A particle in a polyomino of 16 squares with four partitions

· · · A · ·
· · B C D E
F G H I J K
L M N O P ·

A to P are unit squares. Walls of zero thickness stand between B and C, between D and E, between F and L and between I and O. Bound the lowest eigenvalue λ of the continuum −∇² in the lettered region, with ψ = 0 on its walls. Then bound the probabilities of some well-occupied squares.

Bounds, including those on probabilities, are rounded outwards (lower ones down, upper ones up). Gaps and the probabilities' ranges come from the printed bounds.

Enlarging the region lowers λ, so the enclosing 6×4 box gives λ ≥ π²(1/36 + 1/16) ≥ 0.8910. Rounding it into a disc of the same area 16 also lowers it (Faber–Krahn), so λ ≥ 2.4048²π/16 ≥ 1.135. Along a wall-to-wall chord of length ℓ, the kinetic energy is at least π²/ℓ² per unit probability. Summed over the axis-parallel chords through a point, 1/ℓ² is 1/36 + 1/9 = 5/36 in H, I and J; 1/25 + 1/9 = 34/225 in N and P; 1/36 + 1/4 = 5/18 in G and K; 1/25 + 1/4 = 29/100 in M; 1/9 + 1/4 = 13/36 in C and D; 1/36 + 1 = 37/36 in F; and no less in A, B, E, L and O. So λ ≥ 5π²/36 ≥ 1.370.

The inscribed 2×2 rectangle CDIJ gives λ ≤ π²/2 ≤ 4.935. A better trial state mixes the normalized ground states of four rectangles, each extended by zero: u₁ on GHMN (2×2, level 4.935), u₂ on FGHIJK (6×1, level 10.15), u₃ on LMNOP (5×1, level 10.27) and u₄ on BHN (1×3, level 10.97). Where they overlap, (∫uᵢuⱼ, ∫∇uᵢ·∇uⱼ) is (0.372, 1.03) for u₁u₂; (0.442, 1.27) for u₁u₃; (0.486, 1.74) for u₁u₄; (0.357, 0.490) for u₂u₄; (0.202, 0.302) for u₃u₄. These are rounded to the safe side, and ψ = 10u₁ + 2u₂ + 2u₃ + u₄ has ∫ψ² ≥ 153.516 and ∫|∇ψ|² ≤ 716.118, so λ ≤ 4.665.

Hersch's method gives each shared edge its own number p, and adds p∫ψ² over that edge to the energy on one side and −p∫ψ² on the other, which changes nothing in total. Each square then separates into intervals with these Robin coefficients at their ends (∞ at walls), and λ is at least the lowest square's level. The table gives each interval's two coefficients and its ground state, with rounded constants and coordinates measured within the square, and adds up the exact levels, each rounded down.

square | x ends: ground state | y ends: ground state | level ≥
A | (∞, ∞): sin(πx) | (−2.6, ∞): sinh(2.57(1−y)) | 9.86 − 6.61 = 3.25
B | (∞, ∞): sin(πx) | (−2.6, ∞): sinh(2.57(1−y)) | 9.86 − 6.61 = 3.25
C | (∞, 0.5): sin(1.84x) | (−0.9, 2.6): sinh(0.642(1−y) + 0.25) | 3.37 − 0.42 = 2.95
D | (−0.5, ∞): sin(1.17(1−x)) | (−0.4, ∞): sin(1.26(1−y)) | 1.35 + 1.59 = 2.94
E | (∞, ∞): sin(πx) | (−2.6, ∞): sinh(2.57(1−y)) | 9.86 − 6.61 = 3.25
F | (∞, −2.6): sinh(2.57x) | (∞, ∞): sin(πy) | −6.61 + 9.86 = 3.25
G | (2.6, −0.5): sin(0.681x + 0.26) | (0.1, ∞): sin(1.63(1−y)) | 0.46 + 2.66 = 3.12
H | (0.5, 0.6): cos(1.00x − 0.46) | (0.5, 2.6): sin(1.41(1−y) + 0.50) | 1.00 + 1.99 = 2.99
I | (−0.6, −0.3): cosh(1.00(1−x) − 0.31) | (∞, 0.9): sin(1.99y) | −1.01 + 3.97 = 2.96
J | (0.3, 1.7): cos(1.20x − 0.24) | (1.6, 0.4): cos(1.23y − 0.92) | 1.44 + 1.51 = 2.95
K | (−1.7, ∞): sinh(1.55(1−x)) | (∞, 2.6): sin(2.40y) | −2.42 + 5.74 = 3.32
L | (∞, −2.6): sinh(2.57x) | (∞, ∞): sin(πy) | −6.61 + 9.86 = 3.25
M | (2.6, −0.3): sin(0.916x + 0.34) | (∞, −0.1): sin(1.50y) | 0.83 + 2.26 = 3.09
N | (0.3, 2.4): sin(1.30(1−x) + 0.50) | (∞, −0.5): sin(1.17y) | 1.69 + 1.35 = 3.04
O | (−2.4, −2): cosh(2.61(1−x) − 1.0) | (∞, ∞): sin(πy) | −6.80 + 9.86 = 3.06
P | (2, ∞): sin(2.29(1−x)) | (∞, −1.6): sinh(1.43y) | 5.23 − 2.04 = 3.19

Hence λ ≥ 2.94, set by D. Subdividing tightens this. Each row below uses the optimal p on its grid for the lower bound, and Rayleigh–Ritz with piecewise biquadratic functions for the upper one. Graded parts grow as 1:3:5:… from both ends.

parts per side | numbers p | functions | lower | upper | gap/upper | time
1 | 18 | 36 | 3.02 | 3.83 | 21% | 6 ms
2 equal | 100 | 200 | 3.21 | 3.73 | 14% | 20 ms
4 equal | 456 | 912 | 3.39 | 3.68 | 7.9% | 40 ms
8 equal | 1936 | 3872 | 3.49 | 3.65 | 4.4% | 0.1 s
8 graded | 1936 | 3872 | 3.558 | 3.621 | 1.7% | 0.1 s
16 graded | 7968 | 15936 | 3.595 | 3.616 | 0.58% | 0.7 s

The certificate's 2.94 closes 70% of the gap between the chords' 1.370 and the upper bound 3.616.

Add a potential ±v where the ground state has probability P. As a trial state it gives λ(±v) ≤ λ ± vP, so with λ ≤ 3.616, Hersch's lower bounds on λ(+v) and λ(−v) confine P.

place | v | λ(+v) ≥ | λ(−v) ≥ | proved range of P | best trial state
H | 1 | 3.757 | 3.295 | 14.1% to 32.1% | 23.5%
N | 1 | 3.687 | 3.416 | 7.1% to 20.0% | 13.5%
G | 1 | 3.681 | 3.418 | 6.5% to 19.8% | 13.0%
I | 1 | 3.676 | 3.422 | 6.0% to 19.4% | 12.1%